A dilute three-dimensional Bose gas with four repulsive steps

Spinless bosons fill space, with ħ = mass = 1 and a pair potential v(r) that is 25 up to r = 0.1, 9 up to r = 0.6, 4 up to r = 0.9, 0.25 up to r = 1 and 0 beyond. We bound the ground-state energy per particle, e, in the thermodynamic limit, at the densities n = 0.0005, n = 0.000002, n = 2×10⁻¹⁰ and n = 10⁻¹⁷.

Bounds on e are rounded outwards (lower ones down, upper ones up), and the gaps between them come from the printed numbers. Each k² is rounded down.

Solve ∇²f = vf outwards, with sinh(κr)/r and cosh(κr)/r, κ = √v: κ = 5 gives f′/f = 0.8198 at r = 0.1, κ = 3 gives f′/f = 1.507 at r = 0.6, κ = 2 gives f′/f = 1.182 at r = 0.9 and κ = 0.5 gives f′/f = 0.8862 at r = 1. Matching 1 − a/r gives the scattering length a = 0.8862/1.8862 = 0.4698. Energies marked * are in units of the dilute limit, 2πna. The mean field would give e* ≤ 2.895.

Dyson's lemma. If −∇²f + vf = k²f has f > 0 and f′ ≥ 0 up to R, then integrating along rays in the other particles' Voronoi cells gives H ≥ k²X/2, where X counts the particles with a neighbour within R. The others form a packing, so their share is at most √2/(nR³) (Hales), and e ≥ k²(1 − share)/2.

From above, take such an f with f′(b) just above 0, scaled to 1 from b on. Its product over pairs has e = (n/2)∫g(v − ½∇²ln f) (Jackson–Feenberg). The bracket is nonnegative, and as f ≤ 1 the pair distribution obeys g ≤ f²/(1 − h)², with h = n∫(1 − f²). So e ≤ e₂/(1 − h)², where e₂ = (n/2)∫(f′² + vf²).

Quantity | n = 0.0005 | n = 0.000002 | n = 2×10⁻¹⁰ | n = 10⁻¹⁷
na³ | 0.0000518 | 2.07×10⁻⁷ | 2.07×10⁻¹¹ | 1.04×10⁻¹⁸
R | 17 | 120 | 2600 | 700000
k² | 0.000301 | 8.21×10⁻⁷ | 8.02×10⁻¹¹ | 4.1×10⁻¹⁸
packed share | 0.576 | 0.409 | 0.4023 | 0.412
e* ≥ | 0.0432 | 0.0410 | 0.0405 | 0.0408
b | 6 | 40 | 800 | 200000
h | 0.02206 | 0.00381 | 0.000151 | 4.73×10⁻⁷
e₂* | 1.10218 | 1.01425 | 1.0007 | 1.0000
e* ≤ | 1.1525 | 1.0221 | 1.0011 | 1.0001

Cells (Lieb–Yngvason). In Neumann cells of side ℓ, keep a share η of the kinetic energy, with gap Δ = ηπ²/(2ℓ²), and turn the rest into UX, with U = (1 − η)k²/2. In the constant state |0⟩ of p particles, let q be the chance that a pair is within R, and q₀ ≤ 1 its value without walls. Then ⟨X⟩ ≥ x = p(q/q₀)(1 − (1 − q₀)^(p−1)), and counting pairs gives ⟨X²⟩/⟨X⟩ ≤ w = min(p, p(p − 1)q[2 + (p − 2)(4q₀ + (p − 3)q)]/x). Since X ≥ X|0⟩⟨0|X/⟨X⟩, the cell's energy Eₚ is at least the smaller root of E² − (Δ + Uw)E + ΔUx, and E₁ = 0. If Eₚ ≥ μp − c up to a p at which Eₚ ≥ μp, superadditivity extends that to all p, and e ≥ μ − c/(nℓ³). The tables show a few p, and their x, w and Eₚ* use unrounded inputs.

n = 0.0005: ℓ = 16, R = 6.7, k² = 0.00534 and η = 0.41 give Δ* = 5.35, U* = 1.07 and q = 0.1824. Take μ* = 0.2832.
p | 2 | 4 | 6
x | 0.3648 | 1.584 | 2.991
w | 2.000 | 4.000 | 6.000
Eₚ* | 0.2895 | 1.057 | 1.700
Eₚ* − μ*p | −0.2769 | −0.0758 | 0.0008
The worst of all p ≤ 6 is p = 1, so e* ≥ 0.2832 − 0.2832/2.048, which certifies 0.144.

n = 0.000002: ℓ = 120, R = 35, k² = 0.0000336 and η = 0.31 give Δ* = 18.0, U* = 1.96 and q = 0.07310. Take μ* = 0.4895.
p | 2 | 3 | 8 | 13
x | 0.1462 | 0.4158 | 3.017 | 6.694
w | 2.000 | 2.548 | 8.000 | 13.00
Eₚ* | 0.2382 | 0.6576 | 3.533 | 6.365
Eₚ* − μ*p | −0.7408 | −0.8109 | −0.383 | 0.0015
The worst of all p ≤ 13 is p = 3, so e* ≥ 0.4895 − 0.8109/3.456, which certifies 0.254.

n = 2×10⁻¹⁰: ℓ = 3800, R = 540, k² = 8.96×10⁻⁹ and η = 0.16 give Δ* = 92.6, U* = 6.37 and q = 0.01019. Take μ* = 1.003.
p | 2 | 5 | 11 | 21 | 31
x | 0.02038 | 0.2002 | 1.062 | 3.825 | 7.996
w | 2.000 | 2.246 | 3.341 | 7.160 | 13.83
Eₚ* | 0.1143 | 1.117 | 5.800 | 18.92 | 31.66
Eₚ* − μ*p | −1.8917 | −3.898 | −5.233 | −2.143 | 0.567
The worst of all p ≤ 31 is p = 11, so e* ≥ 1.003 − 5.233/10.9744, which certifies 0.526.

n = 10⁻¹⁷: ℓ = 2×10⁶, R = 93000, k² = 1.75×10⁻¹⁵ and η = 0.04 give Δ* = 1670, U* = 28.5 and q = 0.0003995. Take μ* = 1.680.
p | 2 | 39 | 79 | 205 | 331
x | 0.0007989 | 0.5874 | 2.422 | 16.01 | 40.75
w | 2.000 | 2.615 | 4.540 | 19.53 | 48.90
Eₚ* | 0.02199 | 16.15 | 66.43 | 421.8 | 893.2
Eₚ* − μ*p | −3.33801 | −49.37 | −66.29 | 77.4 | 337.12
The worst of all p ≤ 331 is p = 79, so e* ≥ 1.680 − 66.29/80, which certifies 0.851.

Result | n = 0.0005 | n = 0.000002 | n = 2×10⁻¹⁰ | n = 10⁻¹⁷
e* ≥, cells reoptimized for Temple's Ux(Δ − Uw)/(Δ − Ux) | 0.114 | 0.224 | 0.506 | 0.850
best gap/upper bound | 88% | 75% | 47% | 15%